Second-order bounds on the dipole moment μ_z of VO₂

VO₂ lies in the yz plane, with z pointing from V along the bisector of its two equal bonds. It has V–O = 1.59 Å and ∠OVO = 112°. Ĥ is the Coulomb Hamiltonian of 9 electrons (30 more are frozen) in 9 orbitals: 1a₂² 9a₁² 3b₁² 6b₂² 10a₁¹ of Hartree–Fock (ROHF) in def2-TZVP, and the lowest 4 of the 5 virtual combinations closest to the MINAO space. Its rounded integrals define a finite-basis problem, not the continuum one. Energies are in Eh, with totals counted from E(ROHF) = −1092.572 Eh. The spin-averaged Fock levels are 1a₂ −0.482 (72% on O), 9a₁ −0.469 (90% on O), 3b₁ −0.454 (88% on O), 6b₂ −0.425 (99% on O), 10a₁ −0.177 (92% on V), 11a₁ 0.045 (92% on V), 4b₁ 0.138 (88% on V), 2a₂ 0.160 (72% on V) and 7b₂ 0.238 (63% on V). Percentages are uncertified weights of orbitals on sets of like atoms and, below, of vectors in excitations i → a of the ROHF determinant (only the largest are listed).

ψ is the lowest of 2220 ²A₁ states (in C₂v), and A is the dipole moment μ_z, Σqz over all charges q, about the centre of nuclear charge (in D). Operators are projected on these states. Enclose ⟨A⟩ in ψ with a width quadratic in the error of the trial states φ: configuration interaction truncated by excitation rank. A sharp floor under the second level may be used. Bounds are rounded outwards. Widths are taken from the printed bounds; other table entries, intermediate steps and diagnostics use unrounded values.

As exceptions, shares of the width and ratios quoted in the text come from the printed numbers. The bound s on the sine of φ's angle to ψ is rounded up.

The one-electron matrix of A has the rounded eigenvalues −2.46 (×2), −2.31, −2.29, 0.71, 1.65, 1.67, 1.77, 2.74, and the frozen electrons add 6.55. Filling the unrounded ones from either end with 5 up spins and 4 down spins gives A₋ = −11.8 ≤ A ≤ A₊ = 23. The second ²A₁ level (68% 10a₁ → 11a₁), rounded down, is β = 0.027. A verified Cholesky factorization of Ĥ − β plus a rank-one term proves that only ψ lies below it (this step needs the whole matrix, and is not timed below). Let E and a be the means in φ, r = (Ĥ − E)φ, σ = ‖r‖ and f = (A − a)φ. By Temple and Eckart, the sine of φ's angle to ψ is at most s = σ/√(σ² + (β − E)²).

For x ⊥ φ, subtracting [Ĥ, |x⟩⟨φ| − |φ⟩⟨x|] from A leaves ⟨A⟩ unchanged since ψ is an eigenstate (the hypervirial theorem). In φ, the mean becomes a′ = a − 2⟨r, x⟩ and the spread ρ = ‖f − Kx‖, where K is Ĥ − E projected off φ. Splitting ψ along and across φ then puts ⟨A⟩ between a′ ∓ 2sρ + s²(A∓ − a′ ∓ 2σ‖x‖), and solving Kx ≈ f removes the term linear in s.

CISDTQ5 has E = −0.0774 and σ = 0.008200, so s = 0.008200/√(0.008200² + 0.1044²) ≈ 0.079. It has a = −6.584, ‖f‖ = 2.808 and ⟨r, f⟩ = 9.22×10⁻⁵. On f, K has mean 0.50041 and root mean square 0.53896, so the best multiple is x = (0.50041/0.53896²) f = 1.72 f, with ρ = 2.808×√(1 − (0.50041/0.53896)²) ≈ 1.04. With x minimizing ρ among m vectors f, Kf, …:
m | ms | ρ | ‖x‖ | a′ | 2sρ | lower | upper
0 | – | 2.81 | 0 | −6.584 | 0.440 | −7.1 | −5.9
1 | 17 | 1.04 | 4.84 | −6.584 | 0.163 | −6.78 | −6.23
2 | 35 | 0.687 | 5.51 | −6.582 | 0.108 | −6.73 | −6.29
4 | 57 | 0.281 | 6.08 | −6.584 | 0.0440 | −6.67 | −6.35
8 | 87 | 0.112 | 6.26 | −6.583 | 0.0175 | −6.64 | −6.38
16 | 130 | 0.0222 | 6.39 | −6.583 | 0.00348 | −6.62 | −6.39
32 | 220 | 0.000189 | 6.41 | −6.583 | 2.96×10⁻⁵ | −6.62 | −6.40

At m = 16 the bounds are −6.583 − 0.00348 − 0.00613×(5.22 + 0.10) and −6.583 + 0.00348 + 0.00613×(29.58 + 0.10). The two terms in ρ are then 3.0% of the width, against 73% at m = 0. The last x is 47% 1a₂ → 2a₂, 19% 3b₁ → 4b₁ and 6.6% 9a₁ → 10a₁, and its largest contributions to a′ − a are 8.4×10⁻⁵ (1a₂² 9a₁² 3b₁² → 4b₁² 2a₂² 7b₂²), 7.3×10⁻⁵ (1a₂² 9a₁ 3b₁² 6b₂ → 11a₁ 4b₁² 2a₂² 7b₂) and 5.0×10⁻⁵ (1a₂² 9a₁² 3b₁ 10a₁ → 11a₁ 4b₁ 2a₂² 7b₂²).

Diagonalization gives −6.583, from which these errors are counted. Each row uses the first m within 15% of its best width (before clipping to A's range), and the last column divides its width by 0.938, the distance from ROHF's −7.521 to the uncertified true −6.583 (A₋ or A₊ marks a bound no better than that):
φ | dimension | σ | s | error of a | of the last a′ | width at m = 0 | m used | lower | upper | relative width
ROHF | 1 | 0.261 | 0.995 | −0.94 | −0.11 | 35 | 0 | A₋ | A₊ | 37
CIS | 11 | 0.261 | 0.995 | −0.92 | −0.031 | 35 | 0 | A₋ | A₊ | 37
CISD | 119 | 0.126 | 0.797 | 0.044 | −0.051 | 29 | 2 | A₋ | 15 | 29
CISDT | 539 | 0.0573 | 0.487 | −0.040 | −0.0078 | 15 | 4 | −8.3 | 0.9 | 9.8
CISDTQ | 1299 | 0.0237 | 0.222 | −0.0055 | −0.0011 | 4.3 | 8 | −7.0 | −5.0 | 2.1
CISDTQ5 | 1929 | 0.00820 | 0.0783 | −0.00046 | −7.0×10⁻⁵ | 1.2 | 16 | −6.62 | −6.39 | 0.25
CISDTQ56 | 2177 | 0.00192 | 0.0184 | −3.7×10⁻⁵ | −4.1×10⁻⁶ | 0.22 | 16 | −6.586 | −6.572 | 0.015

For ROHF and CIS the commutator gains less than 15%. From CIS to CISDTQ56, s falls 54-fold, the plain width 160-fold and the corrected one 2500-fold. The ROHF value, −7.5211, is first excluded by CISDTQ, and CISDTQ56 proves that correlation in this space raises ⟨A⟩ by 0.935 to 0.950 D. ⟨A⟩ is negative, as CISDTQ is the first to prove. Of the uncertified shift, 0.938, changes of occupation (chiefly 1a₂ −0.077, 9a₁ −0.041, 3b₁ −0.068, 4b₁ +0.055 and 2a₂ +0.091) supply 0.568. The other 0.370 is off-diagonal, A_pq times the density matrix, with its largest terms from 1a₂–2a₂ (2×1.86×0.0625 ≈ 0.23), 3b₁–4b₁ (2×0.934×0.0940 ≈ 0.18) and 10a₁–11a₁ (2×0.385×(−0.0900) ≈ −0.069).

Changing V–O from 1.59 Å, with new orbitals, CISDTQ56 gives:
V–O | ROHF | range | s | m | ρ | a′ | lower | upper
1.70 Å | −8.05 | [−12.6, 23.9] | 0.024 | 16 | 0.022 | −6.801 | −6.806 | −6.782
1.90 Å | −8.71 | [−13.8, 26.2] | 0.042 | 16 | 0.035 | −6.869 | −6.885 | −6.808

So ⟨A⟩ falls at each step from 1.59 Å to 1.90 Å.